A lower bound on the ²P energy of Ni²¹⁺ from three moments of the distance between electrons

In Ni²¹⁺, N = 7 electrons move around a fixed nucleus of charge Z = 28. In atomic units their nonrelativistic Hamiltonian is H = Σ h_i + Σ 1/r_ij, with h = −½∇² − Z/r and the second sum over the 21 pairs. We bound E, the lowest energy with total spin S = 1/2, orbital angular momentum L = 1 and even parity, in the continuum and not just in a basis set. H conserves those and the z components of S and L, so we fix them all. States and levels of H always mean those of this sector. Working is shown rounded, but the final bounds have been verified in interval arithmetic from the exact integrals. Bounds on E are rounded outwards, and the windows between them come from the printed numbers. Some other working uses unrounded values, so its last digits may not match, and a number printed as zero may only be small.

Shells and pairs
The levels of h are −Z²/2n², which is −392 for the K shell (1s) and −98 for the L shell (2s and 2p). Call everything orthogonal to them external, or X. There h ≥ −Z²/18 = −43.6. The lowest occupation of the shells is K²L⁵, with a one-electron energy of −(13/8)Z² = −1274. Its only ²P term comes from the configuration 1s² 2s 2p⁴.

The mean of any function of r₁₂ in a pair state is a combination of the direct and exchange radial integrals F^k and G^k of its k-th Legendre component. For Z = 1 these are:
integral | r₁₂ | 1/r₁₂ | 1/r₁₂²
F⁰(1s,1s) | 35/16 | 5/8 | 2/3
F⁰(1s,2s) | 1007/162 | 17/81 | 0.09007
G⁰(1s,2s) | −896/19683 | 16/729 | 512/10935
F⁰(1s,2p) | 2549/486 | 59/243 | 0.08833
G¹(1s,2p) | −896/2187 | 112/2187 | 256/3645
F⁰(2s,2s) | 2167/256 | 77/512 | 4/105
F⁰(2s,2p) | 2001/256 | 83/512 | 17/420
G¹(2s,2p) | −837/256 | 45/512 | 3/56
F⁰(2p,2p) | 1815/256 | 93/512 | 11/210
F²(2p,2p) | −165/256 | 45/512 | 2/21

They scale as 1/Z, Z and Z². Here are the pair states at Z = 28, with the mean number of pairs that the ²P term has in each.
pair | number | integrals | ⟨r₁₂⟩ | ⟨1/r₁₂⟩ | ⟨1/r₁₂²⟩
1s² ¹S | 1 | F⁰ | 0.07812 | 17.50 | 522.7
1s2s ¹S | 1/2 | F⁰ + G⁰ | 0.2204 | 6.491 | 107.3
1s2s ³S | 3/2 | F⁰ − G⁰ | 0.2236 | 5.262 | 33.90
1s2p ¹P° | 2 | F⁰ + (1/3)G¹ | 0.1824 | 7.276 | 87.60
1s2p ³P° | 6 | F⁰ − (1/3)G¹ | 0.1922 | 6.320 | 50.90
2s² ¹S | 0 | F⁰ | 0.3023 | 4.211 | 29.87
2s2p ¹P° | 2 | F⁰ + (1/3)G¹ | 0.2402 | 5.359 | 45.73
2s2p ³P° | 2 | F⁰ − (1/3)G¹ | 0.3181 | 3.719 | 17.73
2p² ¹S | 1/3 | F⁰ + (2/5)F² | 0.2440 | 6.070 | 70.93
2p² ³P | 4 | F⁰ − (1/5)F² | 0.2578 | 4.594 | 26.13
2p² ¹D | 5/3 | F⁰ + (1/25)F² | 0.2523 | 5.184 | 44.05
The pairs 2s² ¹S and 2p² ¹S have the same symmetry. The element between them, −G¹(2s,2p)/√3, is 0.06742 for r₁₂ and −1.421 for 1/r₁₂.

The upper bound
Summed over the pairs, the repulsion is 17.50 + (1/2)·6.491 + (3/2)·5.262 + 2·7.276 + 6·6.320 + 2·5.359 + 2·3.719 + (1/3)·6.070 + 4·4.594 + (5/3)·5.184 = 128.3, so the hydrogenic state has the energy −1145.7. With Z − q in place of Z in its orbitals, it has −(13/8)(Z² − q²) + 4.582(Z − q). That is least at q = 1.41, and gives E ≤ −1148.9. Hydrogenic orbitals with the separate charges 27.6 for 1s, 26.1 for 2s and 25 for 2p, made orthogonal in order of n, give E ≤ −1151.0.

A first lower bound
Bazley's inequality says that 1/r₁₂ ≥ Π(Π r₁₂ Π)⁻¹Π for any projector Π on pair states. For each pair we may choose Π according to where the other electrons are, since that commutes with everything that acts on the pair. Take Π to project on the KK, KL or LL pair states, whichever makes the number of K electrons 2. The resulting Hamiltonian conserves the occupation of the shells. With two K electrons, each pair within the K and L shells keeps a repulsion of 1/⟨r₁₂⟩. The exception is 2s² ¹S with 2p² ¹S, whose 2 × 2 matrix has to be inverted. That gives them 3.525 and 4.367, with −0.9739 between them. All other pairs keep nothing.

In K²L⁵ the repulsion kept is 12.80 + (1/2)·4.538 + (3/2)·4.472 + 2·5.481 + 6·5.203 + 2·4.163 + 2·3.144 + (1/3)·4.367 + 4·3.879 + (5/3)·3.964 = 102.1, which gives an energy of −1171.9. In K²L⁴X, the K and L electrons must have spin 0 or 1. Of such terms, 1s² 2s² 2p² with 1s² 2p⁴ ³P keeps the least repulsion, 12.80 + 4.538 + 3·4.472 + 5.481 + 3·5.203 + 3.525 + 4.163 + 3·3.144 + 3.879 = 72.8 in 1s² 2s² 2p², likewise 78.6 in 1s² 2p⁴, and −0.6 between them. The lower eigenvalue of that matrix is 72.8. In the same way, each other occupation that occurs in the sector has a floor under its energy.
occupation | one-electron energy ≥ | lowest term | repulsion kept | floor
K²L⁴X | −1219.6 | 1s² 2s² 2p² with 1s² 2p⁴ ³P | 72.8 | −1146.8
K²L³X² | −1165.1 | 1s² 2s² 2p with 1s² 2p³ ²P° | 51.5 | −1113.6
KL⁶ | −980.0 | – | 0 | −980.0
KL⁵X | −925.6 | – | 0 | −925.6
KL⁴X² | −871.1 | – | 0 | −871.1
L⁶X | −631.6 | – | 0 | −631.6
L⁵X² | −577.1 | – | 0 | −577.1
Of the remaining occupations that symmetry doesn't rule out, K²L²X³ has the lowest floor, −1076.6.
Every floor is higher, so E ≥ −1171.9.

Spending the spare energy
The other occupations have energy to spare, and we can trade it for more repulsion in the lowest one. Write V = 1/r₁₂, W = Π(Π r₁₂ Π)⁻¹Π and Q = 1 − Π. Bazley's inequality loses Δ = ΠVΠ − W. For any operator Y, expanding (1 − r₁₂Y)†V(1 − r₁₂Y) ≥ 0 gives V ≥ Y + Y† − Y†r₁₂Y. With Y = (1 − τ)W + τVΠ, that is V ≥ ΠVΠ − (1 − τ)²Δ + τ(QVΠ + ΠVQ). The last term takes the pair out of Π, and we remove it by completing a square with any κ > 0:
V ≥ ΠVΠ − (1 − τ)²Δ − τ²σ²/κ − κQ, where σ² = ΠV²Π − (ΠVΠ)².
The best τ is Δκ/(Δκ + σ²), which recovers τΔ. In return, a pair that is outside Π now attracts with strength κ. We use this only where the other electrons' shells are those of K²L⁵ less a pair in Π, with its own κ and τ for KK, KL and LL pairs, and keep Bazley's inequality elsewhere.

For example, 1s2p ³P° has Δ = 6.320 − 1/0.1922 = 1.12 and σ² = 50.90 − 6.320² = 10.9. For small κ a class of pairs recovers about κΔ²/σ². Summed over the pairs:
pairs | Δ | σ² | Δ²/σ²
KK | 4.70 | 216 | 0.10
KL | 12.5 | 177 | 0.88
LL | 9.01 | 101 | 0.80

Each other occupation pays for every pair whose removal leaves the same shells as removing a pair from K²L⁵. Its spare energy, the height of its floor above −1171.9, has to cover both that payment and the gain in the bound.
occupation | spare energy | payment
K²L⁴X | 25.1 | 2κ_KL + 4κ_LL
K²L³X² | 58.2 | κ_LL
KL⁶ | 191.9 | 6κ_KK + 15κ_KL
KL⁵X | 246.3 | κ_KK + 5κ_KL
KL⁴X² | 300.7 | κ_KL
L⁶X | 540.3 | 6κ_KK
L⁵X² | 594.7 | κ_KK

The occupation with the least to spare for each payment is K²L⁴X. A unit of its spare energy buys at first 0.88/2 = 0.44 from KL pairs or 0.80/4 = 0.20 from LL pairs. It pays nothing for KK pairs, so only the other occupations limit κ_KK. We optimize the prices in several forms, to two digits, and note which occupation has the least left over.
form | κ_KK | κ_KL | κ_LL | least left over | gain
all equal | 3.3 | 3.3 | 3.3 | K²L⁴X | 4.7
only KK pairs | 31 | 0 | 0 | KL⁶ | 1.9
only KK and KL pairs | 6.7 | 9.7 | 0 | K²L⁴X | 5.7
only KK and LL pairs | 31 | 0 | 5.1 | K²L⁴X | 4.7
all free | 16 | 5.9 | 1.8 | K²L⁴X | 6.1

The proof
KK pairs: σ²/κ is 216/16 = 13.5, so take τ = 0.26 ≈ 4.70/(4.70 + 13.5). The loss is 0.74²·4.70 + 0.26²·13.5 = 3.49.
KL pairs: σ²/κ is 177/5.9 = 30.0, so take τ = 0.29 ≈ 12.5/(12.5 + 30.0). The loss is 0.71²·12.5 + 0.29²·30.0 = 8.80.
LL pairs: σ²/κ is 101/1.8 = 56.3, so take τ = 0.14 ≈ 9.01/(9.01 + 56.3). The loss is 0.86²·9.01 + 0.14²·56.3 = 7.76.
So K²L⁵ keeps a repulsion of 128.3 − 20.0 = 108.3, for an energy of −1165.7. After paying, the lowest other floors are −1146.8 − 2·5.9 − 4·1.8 = −1165.8 for K²L⁴X, −980.0 − 6·16 − 15·5.9 = −1164.5 for KL⁶ and −1113.6 − 1.8 = −1115.4 for K²L³X².

Result
−1165.8 ≤ E ≤ −1151.0. The window of 14.8 is 12% of the hydrogenic state's repulsion, where Bazley's inequality alone left 20.9.